Handy–Bessis bounds for a superconducting island with Josephson energy 3 cos 2φ + 2 sin 2φ − 12 cos 3φ + 30 sin 3φ

A superconducting island has H = 4n² + V in units of its charging energy e²/2C, with V = 3 cos 2φ + 2 sin 2φ − 12 cos 3φ + 30 sin 3φ. The phase φ has period 2π, and n = −i d/dφ counts Cooper pairs, with no cut-off. V has a local minimum of −35.7 at φ ≈ 1.71; a local minimum of −31.7 at φ ≈ −0.421; a local minimum of −29.6 at φ ≈ −2.47; a local maximum of 28.9 at φ ≈ −1.45; a local maximum of 33.1 at φ ≈ 2.77; a local maximum of 35.1 at φ ≈ 0.635. Bound the lowest level, E₀.

Bounds, including derived ones, are rounded outwards (lower ones down, upper ones up). Widths come from the printed numbers.

The lowest state has no node, so cₜ = ∫ψ cos tφ dφ and sₜ = ∫ψ sin tφ dφ are the moments of a positive measure. For a test function h, (H − E)h = R with
  R = −4h″ + (3 cos 2φ + 2 sin 2φ − 12 cos 3φ + 30 sin 3φ − E)h.
At E = E₀, ∫Rψ dφ = 0. Taking h = cos tφ and sin tφ gives
  −6cₜ₊₃ + 1.5cₜ₊₂ + [4t² − E]cₜ + 1.5cₜ₋₂ − 6cₜ₋₃ + 15sₜ₊₃ + sₜ₊₂ − sₜ₋₂ − 15sₜ₋₃ = 0
  −15cₜ₊₃ − cₜ₊₂ + cₜ₋₂ + 15cₜ₋₃ − 6sₜ₊₃ + 1.5sₜ₊₂ + [4t² − E]sₜ + 1.5sₜ₋₂ − 6sₜ₋₃ = 0
With c₀ = 1, in terms of E, c₁, s₁, c₂, s₂ and c₃,
  s₃ = (E − 3c₂ − 2s₂ + 12c₃)/30
  s₄ = (−2E − 765c₁ + 150Ec₁ − 60Es₁ + 1806c₂ − 1886s₂ − 309c₃)/2610
  c₄ = (19E + 960c₁ − 120Ec₁ + 870s₁ − 300Es₁ + 3723c₂ + 3562s₂ + 108c₃)/5220
  s₅ = (−3828 − 23E + 40952c₁ + 72Ec₁ − 44950s₁ + 412Es₁ − 61359c₂ + 3480Ec₂ + 18766s₂ − 1392Es₂ + 28c₃)/60552
  c₅ = (41760 − 76E + 312405c₁ + 3090Ec₁ + 311460s₁ − 540Es₁ + 193908c₂ − 10440Ec₂ + 374642s₂ − 26100Es₂ − 6087c₃)/454140

Their Toeplitz matrix must be positive. Where that fails, some h has R > 0, which the integral above forbids at E₀. The table has the best bounds found as more moments are used, each with an exactly checked h. Diagonalization guides the search for E. The interval's width is relative to the first excitation energy, E₁ − E₀ ≈ 3.19.

moments up to | matrix size | E₀ | width | seconds
harmonic 4 | 5 | [−34.0, 31.2] | 20 | 0.04
harmonic 6 | 7 | [−20.5, 0.2] | 6.5 | 0.04
harmonic 8 | 9 | [−19.0, 0.1] | 6.0 | 0.06
harmonic 10 | 11 | [−14.5, −12.5] | 0.63 | 0.09
harmonic 12 | 13 | [−13.70, −13.41] | 0.091 | 0.1
harmonic 14 | 15 | [−13.583, −13.548] | 0.011 | 0.2
harmonic 16 | 17 | [−13.5671, −13.5640] | 9.7×10⁻⁴ | 0.2
harmonic 20 | 21 | [−13.565538, −13.565522] | 5.0×10⁻⁶ | 0.4
harmonic 24 | 25 | [−13.56552996, −13.56552992] | 1.3×10⁻⁸ | 0.7

E₀ is concave in the coefficient of cos 2φ in V, with slope ⟨cos 2φ⟩. The same method gives E₀ ≥ −13.4130567 at 2.8 and E₀ ≥ −13.7186347 at 3.2. The chords to E₀ ≤ −13.56552992 at 3 put ⟨cos 2φ⟩ in [−0.7656, −0.7623], and diagonalization gives −0.7640.

Perturbation theory about the free island multiplies its lowest state by 1 + h₁ + h₂ + …, with
  h₁ = (−9 cos 2φ − 6 sin 2φ + 16 cos 3φ − 40 sin 3φ)/48
  h₂ = (124800 cos φ + 592800 sin φ + 1125 cos 4φ + 2700 sin 4φ − 19968 cos 5φ + 13728 sin 5φ − 33600 cos 6φ − 32000 sin 6φ)/460800
Its energy term vanishes at order 3. Its partial sums, of the terms as rounded, compare with the best bounds on E₀ as follows.

order | energy term | sum | (sum − nearer bound)/(E₁ − E₀)
0 and 1 | 0 | 0 | 4.3
2 | −477/32 ≈ −14.906 | −14.906 | −0.42
4 | ≈ 2.056 | −12.850 | 0.22
5 | ≈ −0.911 | −13.761 | −0.061
6 | ≈ −4.431 | −18.192 | −1.5

Let E* be the lowest level for V = 1.5 cos 2φ + 2 sin 2φ − 12 cos 3φ + 30 sin 3φ. With test functions h,
  R = −4h″ + (1.5 cos 2φ + 2 sin 2φ − 12 cos 3φ + 30 sin 3φ − E)h
  −6cₜ₊₃ + 0.75cₜ₊₂ + [4t² − E]cₜ + 0.75cₜ₋₂ − 6cₜ₋₃ + 15sₜ₊₃ + sₜ₊₂ − sₜ₋₂ − 15sₜ₋₃ = 0
  −15cₜ₊₃ − cₜ₊₂ + cₜ₋₂ + 15cₜ₋₃ − 6sₜ₊₃ + 0.75sₜ₊₂ + [4t² − E]sₜ + 0.75sₜ₋₂ − 6sₜ₋₃ = 0
  s₃ = (2E − 3c₂ − 4s₂ + 24c₃)/60
  s₄ = (−14E − 2610c₁ + 600Ec₁ + 180s₁ − 240Es₁ + 7221c₂ − 7532s₂ − 858c₃)/10440
  c₄ = (46E + 3480c₁ − 480Ec₁ + 4380s₁ − 1200Es₁ + 15051c₂ + 14308s₂ − 288c₃)/20880
Moments up to harmonic 24 put E* in [−12.45468811, −12.45468806], and E* − E₀ in [1.11084181, 1.11084190].